Temple and Schur bounds for V₄ as an open chain of 4

All 4 sites are V⁴⁺ (s = 1/2). H = Σ J Sᵢ·Sⱼ over 3 bonds (model values, cm⁻¹):
J = 230 on 2–3
J = 220 on 3–4
J = 170 on 1–2
Bound E(S), the lowest energy of total spin S, and find the ground state's spin.

Bounds are rounded outwards (lower ones down, upper ones up), and the squared elements w and the terms of Schur's sum are rounded up. Errors and differences come from the printed numbers.

With S(…) summing spins, H is H₀ = 220 S(2,4)·S₃ plus V = 170 S₁·S₂ + 10 S₂·S₃. If S(2,4) and S(2,3,4) have spins a and b, H₀ has Kambe's levels ε = −110 a(a+1) + 110 b(b+1) − 82.5. Piece by piece,
  10 S₂·S(1,3) ≥ −10×(1/2)×(1 + 1) = −10
  160 S₁·S₂ ≥ −160×(1/2)×(1/2 + 1) = −120
Pairs in several pieces get their full J: 160 + 10 = 170 on 1–2. So V ≥ −10 − 120 = −130.

By Weyl, a sector's nth level is at least its nth ε − 130; ρ is this bound for n = 2. Its first Kambe state has ⟨H⟩ = η ≥ E, where each bond of V adds J × projection factors × the dot product of the groups it joins. V's squared elements w to other states follow from 6j symbols, and only nonzero ones are listed. Temple gives E ≥ η − Σw/(ρ − η) if η < ρ. The Schur complement gives E ≥ L if L < ρ and Σ w/(ε − 130 − L) ≤ η − L.

S = 1, 3 multiplets: (a, b) = (1, 1/2) at ε = −220, (0, 1/2) at 0, (1, 3/2) at 110.
  η = −220 + 170×(2/3)×(1/4) + 10×(1/2)×(−1) = −590/3, between −196.67 and −196.66, and ρ = −130.
  To (0, 1/2) at 0: w = (170 + 3×10)²×1/48 < 833.4
  To (1, 3/2) at 110: w = 170²×1/18 < 1606
  Temple: E ≥ −196.67 − 2439.4/66.66 ≥ −233.3.
  Schur: L = −214.8 works, as 833.4/84.8 + 1606/194.8 ≤ 9.83 + 8.25 = 18.08 ≤ 18.13.

S = 0, 2 multiplets: (a, b) = (1, 1/2) at ε = −220, (0, 1/2) at 0.
  η = −220 + 170×(2/3)×(−3/4) + 10×(1/2)×(−1) = −310, and ρ = −130.
  To (0, 1/2) at 0: w = (170 − 10)²×3/16 = 4800
  Temple: E ≥ −310 − 4800/180 ≥ −336.7.
  Schur: L = −333.6 works, as 4800/203.6 ≤ 23.58 ≤ 23.6.

Diagonalization certifies −211.28 ≤ E(1) ≤ −211.27. Errors from that upper end, relative to η − E ≈ −196.66 + 211.27 = 14.61, with Schur and Ritz keeping the lowest Kambe states exactly:
  Weyl: ≥ −350 (950%)
  Temple: ≥ −233.3 (151%)
  1 state: ≥ −214.8 (24%), ≤ −196.66 (100%)
  2 states: ≥ −214.8 (24%), ≤ −200.8 (72%)

For other spins Weyl gives E(2) ≥ −20 from (1, 3/2). So S = 0 is lowest, by between −211.28 + 310 = 98.72 and −211.27 + 333.6 = 122.33 cm⁻¹.